A particle in a convex quadrilateral

The vertices are A(0, 0), B(4, 0), C(7, 2) and D(0, 2). Bound the lowest eigenvalue λ of the continuum −∇² with hard walls.

Bounds are rounded outwards (lower ones down, upper ones up), and mean energies are rounded up. Gaps and errors come from the printed bounds.

Each side has a linear function d that vanishes on it, and a point's distance from it is d/|∇d|.

side | function | length | value at (2, 1) | length/distance
AB | d₁ = y | 4 | 1 | 4
BC | d₂ = 3y + 8 − 2x | √13 | 7 | 13/7
CD | d₃ = 2 − y | 7 | 1 | 7
DA | d₄ = x | 2 | 2 | 1

The area is S = 11, the perimeter P = 16.6056, and the last column adds up to Q = 13.857. As d₁ + d₃ = 2, the inradius is R ≤ 2/(1 + 1) ≤ 1.000. With j = 2.4048255… the first zero of J₀, the classical inequalities for convex regions give:

name | inequality | bound
Hersch | λ ≥ (π/2R)² | 2.467
Makai | λ ≥ (πP/4S)² | 1.405
Faber–Krahn | λ ≥ πj²/S | 1.651
Pólya–Szegő | λ ≤ j²Q/2S | 3.643
Pólya | λ ≤ (πP/2S)² | 5.623

Next, |∇ψ|² = (∂yψ)² + (∂xψ)². The longest chords in these directions are 2×(0, 1) (between D and A) and 7×(1, 0) (between D and C). On a chord t×v, the squared derivative along v costs at least π²/t², so λ ≥ π²(1/4 + 1/49) ≥ 2.668.

Barta's bound is the infimum of −∇²φ/φ for a positive φ. With φ = d₁ d₃ d₄^0.5 that ratio is

0.25/d₄² + 2/(d₁d₃).

Exact Bernstein coefficients on 29 triangles show it to be at least 2. At (5.4994, 1), where d = (1, 0.0012, 1, 5.4994), it is 2.008. This bound is below Hersch's.

Crouzeix–Raviart elements prove λ₂ ≥ 4.02, so Temple's bound is mean − variance/(4.02 − mean). The trial states are d₁d₂d₃d₄ times a polynomial. The mean energy and variance below belong to the polynomial that is best for Temple, and Rayleigh's upper bound has its own.

degree | terms | mean | variance | Temple | Rayleigh | gap/Rayleigh | time
0 | 1 | 3.600 | 12.1 | no bound | 3.600 | – | 4 ms
1 | 3 | 2.949 | 1.151 | 1.874 | 2.937 | 36% | 7 ms
2 | 6 | 2.997171 | 0.755023 | 2.258 | 2.921 | 23% | 8 ms
4 | 15 | 3.163 | 0.324 | 2.784 | 2.885 | 3.5% | 10 ms
6 | 28 | 3.1965 | 0.2904 | 2.843 | 2.880 | 1.3% | 20 ms
8 | 45 | 3.194 | 0.281 | 2.853 | 2.87807 | 0.87% | 40 ms

Lehmann–Goerisch with 461 quintic finite-element functions gives 2.877079 ≤ λ ≤ 2.877080. Measured from the latter, Temple's error at degree 8 is about 24 times Rayleigh's. At B, with 146.3°, ψ grows as r^1.23, but these polynomials as r².